Can He₂H⁴⁺ as a bent triatomic hold together at any size?

Nuclei 1–3, of charges 2, 2, 1, are fixed in the xy plane with R₁₂ = a, R₂₃ = a and an angle of 75° at 2, which the x axis bisects. An electron in ℝ³, at distances r₁, r₂, r₃ from them, has H = −½Δ − 2/r₁ − 2/r₂ − 1/r₃ in atomic units. Does its ground energy E(a), plus the nuclear repulsion, ever fall below He⁺'s −2? If the charges are multiplied by t, below which t* does some size fall under the scaled atom's −2t²?

Bounds are rounded outwards (lower ones down, upper ones up), with coefficients of −1/a² rounded up and sizes after "up to" rounded down. The gap comes from the printed bounds.

The point group is Cs, and no two sites are equivalent. The repulsion is u/a with u = 6/1 + 2/1.22, which with exact distances is between 7.64 and 7.65. So He₂H⁴⁺ can be bound only where B = a(−2 − E) exceeds u.

Large a. For any vector field F, ‖∇ψ + Fψ‖² ≥ 0 shows that E is above the least value of W = potential + ½div F − ½F². Take F radial, of size Z(1 − r²/(0.5a)²), within 0.5a of each nucleus Z, and zero elsewhere. There the other charges Z′, at distances xa, attract by at most Φ/a + Gr/a², with Φ = Σ Z′/x and G = Σ Z′/(x(x − 0.5)). So W ≥ −Z²/2 − Φ/a − Gr/a² + (Z²r²/2 − 2Zr)/(0.5a)². Minimizing over r leaves −Z²/2 − Φ/a − (2 + 0.25G/Z)²/(0.5a²). Outside, W is harmonic, and it jumps up on leaving a sphere, so it is no lower. With exact distances and Φ and G rounded up, E is above the least of these:
site 1: Φ = 2/1 + 1/1.22 ≈ 2.83 and G = 2/(1×0.5) + 1/(1.22×0.718) ≈ 5.15, giving −2 − 2.83/a − 14/a²;
site 2: Φ = 3/1 ≈ 3 and G = 3/(1×0.5) ≈ 6, giving −2 − 3/a − 15.2/a²;
site 3: Φ = 2/1 + 2/1.22 ≈ 3.65 and G = 2/(1×0.5) + 2/(1.22×0.718) ≈ 6.29, giving −0.5 − 3.65/a − 25.6/a².

Small a. E rises with a (Lieb–Simon) from the united atom's −12.5, so B ≤ u up to a = 7.64/10.5 ≥ 0.72. Birman–Schwinger floors carry that on. They keep 3 shells of Sturmians a site, and overstate the attraction by giving all later shells the next one's strength, 1/4:
E(0.72) ≥ −6.5 covers a ≤ 7.64/4.5, so up to 1.6.
E(1.6) ≥ −4.36 covers a ≤ 7.64/2.36, so up to 3.2.
E(3.2) ≥ −3.79 covers a ≤ 7.64/1.79, so up to 4.2.
From 4.2 on, the large-a formula gives B ≤ 6.7 ≤ 7.64. So no size of this He₂H⁴⁺ is bound. With 1 and 2 shells the steps only get to 1.8 and 3. It takes 3 steps with 3 shells (30 ms) and 2 steps with 4 shells (30 ms).

Charges times t, at size a/t, have t² times the energy and t³ times the repulsion, so t* = sup B/u. (Below it the cluster beats one atom and bare nuclei, though it may still break up in other ways.) The floors below use 12 shells, or where starred Neumann bracketing with a sphere around each nucleus. Between rows E rises, and a²E lies above its chord, being a minimum of functions linear in a. That gives a ceiling on B throughout the stretch from the row before. The last column, from Gaussians, is uncertified.
a | E ≥ | B ≤ | B ≤, throughout | B ≈
0.25 | −9.812 | 1.96 | 2.46 | 1.95
0.5 | −7.647 | 2.83 | 2.83 | 2.82
0.75 | −6.304 | 3.23 | 3.23 | 3.23
1 | −5.408 | 3.41 | 3.41 | 3.40
1.25 | −4.774 | 3.47 | 3.48 | 3.46
1.5 | −4.307 | 3.47 | 3.49 | 3.45
2 | −3.679 | 3.36 | 3.49 | 3.34
2.5 | −3.297 | 3.25 | 3.37 | 3.20
3 | −3.058 | 3.18 | 3.26 | 3.10
4 | −2.799 | 3.20 | 3.33 | 3.02
5 | −2.667 | 3.34 | 3.40 | 3.01
6 | −2.590 | 3.54 | 3.57 | 3.00
7.5 | −2.527 | 3.96 | 3.99 | 3.00
10 | −2.429* | 4.29 | 4.52 | 3.00
Beyond 10, the large-a formula gives B ≤ 4.52. At a = 1.25 a Sturmian trial function has E ≤ −4.762, so B reaches 3.45. The ceiling 4.52 comes from 7.5 ≤ a ≤ 10, where B is really about 3.00, so most of the slack there is in the floors. So 3.45/7.65 ≤ t* ≤ 4.52/7.64, or t* is in [0.450, 0.592], a gap of 32% of the lower end.